A trapped particle with a non-parabolic dispersion

(a) A particle in three dimensions has the energy K + r², with ħ = 1 and K = p⁴/4 − p²/4, where p is the size of its momentum. Enclose its lowest level, written E₀.
(b) As in (a), with K = 2p⁴ − p²/4.

Bounds are rounded outwards (lower ones down, upper ones up). Gaps and percentages come from the rounded numbers as printed.

(a) In momentum space the trap acts as the kinetic energy and K as the potential. Renaming p as r gives H = −∇² + V. Here V = r⁴/4 − r²/4. The ground state has no node, so work among radial states. Here ∇²ψ = ψ″ + 2ψ′/r, with weight r².

For real W(r), integrating ‖ψ′ + Wψ‖² by parts gives H = A†A + U, with A = d/dr + W and U = V + div W − W², where div W = W′ + 2W/r (it is enough to treat ψ that vanish near r = 0). As A†A ≥ 0, E₀ ≥ inf U, and a number lies under U if the difference can be written with no negative term.

With W = ar, U = r⁴/4 − (a² + 1/4)r² + 3a, and inf U is largest near a = 0.817. For W = 3r/4,
  div W = 9/4 and W² = 9r²/16
  U = r⁴/4 − 13r²/16 + 9/4
  U − 14/9 = r⁴/4 − 13r²/16 + 25/36 = (1/4)(r² − 5/3)² + r²/48 ≥ 0
so E₀ ≥ 14/9 > 1.5555.

With W = br² + a, U = (1/4 − b²)r⁴ − (2ab + 1/4)r² + 4br − a² + 2a/r, and inf U is largest near a = 0.376 and b = 0.479. For W = 19r²/40 + 3/8,
  div W = 19r/10 + 3/(4r) and W² = 361r⁴/1600 + 57r²/160 + 9/64
  U = 39r⁴/1600 − 97r²/160 + 19r/10 − 9/64 + 3/(4r)
  r(U − 23/12) = 39r⁵/1600 − 97r³/160 + 19r²/10 − 395r/192 + 3/4 = (r − 1)²[(39/1600)r(r − 2)² + (117/800)(r − 1009/468)² + 16987/299520] + (121/2496)(r − 29/55)² ≥ 0
so E₀ ≥ 23/12 > 1.9166.

Upper bound. The mean energy of any trial state is at least E₀. The state ψ = e^(−ar²/2) has ⟨rⁿ⁺²⟩/⟨rⁿ⟩ = (n + 3)/(2a), and kinetic energy 3a/2. So ⟨H⟩ = 3a/2 + 15/(16a²) − 3/(8a), which has a minimum near a = 1.00, and a = 1 gives E₀ ≤ 3/2 + 15/16 − 3/8 = 33/16 = 2.0625.

A more flexible state does better. Take ψ = (1 + 2r²/5)φ with φ = e^(−7r²/10), so that ψ′/φ = −14r³/25 − 3r/5. Averaging over the normalized φ², ⟨rⁿ⁺²⟩/⟨rⁿ⟩ = 5(n + 3)/14, so ⟨r²⟩ = 15/14, ⟨r⁴⟩ = 375/196, ⟨r⁶⟩ = 1875/392 and ⟨r⁸⟩ = 84375/5488. Then
  norm = ⟨4r⁴/25 + 4r²/5 + 1⟩ = 15/49 + 6/7 + 1 = 106/49
  kinetic = ⟨196r⁶/625 + 84r⁴/125 + 9r²/25⟩ = 3/2 + 9/7 + 27/70 = 111/35
  potential = ⟨r⁸/25 + 4r⁶/25 + r⁴/20 − r²/4⟩ = 3375/5488 + 75/98 + 75/784 − 15/56 = 3315/2744
and E₀ ≤ (111/35 + 3315/2744)/(106/49) = 60087/29680 < 2.0245.

So 1.9166 ≤ E₀ ≤ 2.0245, a gap of 5.2% of the zero-point energy (2.08). Numerically (uncertified) E₀ ≈ 2.02055. On the same scale the lower bounds 1.5555 and 1.9166 miss it by 22% and 5.0%, and the upper bounds 2.0625 and 2.0245 by 2.0% and 0.19%.

(b) Here V = 2r⁴ − r²/4.

With W = ar, U = 2r⁴ − (a² + 1/4)r² + 3a, and inf U is largest near a = 1.77. For W = 5r/3,
  div W = 5 and W² = 25r²/9
  U = 2r⁴ − 109r²/36 + 5
  U − 23/6 = 2r⁴ − 109r²/36 + 7/6 = 2(r² − 109/144)² + 215/10368 ≥ 0
so E₀ ≥ 23/6 > 3.833.

With W = br² + a, U = (2 − b²)r⁴ − (2ab + 1/4)r² + 4br − a² + 2a/r, and inf U is largest near a = 0.659 and b = 1.38. For W = 11r²/8 + 5/8,
  div W = 11r/2 + 5/(4r) and W² = 121r⁴/64 + 55r²/32 + 25/64
  U = 7r⁴/64 − 63r²/32 + 11r/2 − 25/64 + 5/(4r)
  r(U − 273/64) = 7r⁵/64 − 63r³/32 + 11r²/2 − 149r/32 + 5/4 = (r − 2/3)²[(r − 2)²(7r/64 + 7/12) + 7r/96 + 95/256] + (2075/6912)(r − 2/5)² ≥ 0
so E₀ ≥ 273/64 > 4.265.

Upper bound. The state ψ = e^(−ar²/2) has ⟨rⁿ⁺²⟩/⟨rⁿ⟩ = (n + 3)/(2a), and kinetic energy 3a/2. So ⟨H⟩ = 3a/2 + 15/(2a²) − 3/(8a), which has a minimum near a = 2.12, and a = 2 gives E₀ ≤ 3 + 15/8 − 3/16 = 75/16 < 4.688.

A more flexible state does better. Take ψ = (1 + 4r²/5)φ with φ = e^(−3r²/2), so that ψ′/φ = −12r³/5 − 7r/5. Averaging over the normalized φ², ⟨rⁿ⁺²⟩/⟨rⁿ⟩ = (n + 3)/6, so ⟨r²⟩ = 1/2, ⟨r⁴⟩ = 5/12, ⟨r⁶⟩ = 35/72 and ⟨r⁸⟩ = 35/48. Then
  norm = ⟨16r⁴/25 + 8r²/5 + 1⟩ = 4/15 + 4/5 + 1 = 31/15
  kinetic = ⟨144r⁶/25 + 168r⁴/25 + 49r²/25⟩ = 14/5 + 14/5 + 49/50 = 329/50
  potential = ⟨32r⁸/25 + 76r⁶/25 + 8r⁴/5 − r²/4⟩ = 14/15 + 133/90 + 2/3 − 1/8 = 1063/360
and E₀ ≤ (329/50 + 1063/360)/(31/15) = 17159/3720 < 4.613.

So 4.265 ≤ E₀ ≤ 4.613, a gap of 7.5% of the zero-point energy (4.61). Numerically (uncertified) E₀ ≈ 4.6066. On the same scale the lower bounds 3.833 and 4.265 miss it by 17% and 7.4%, and the upper bounds 4.688 and 4.613 by 1.8% and 0.14%.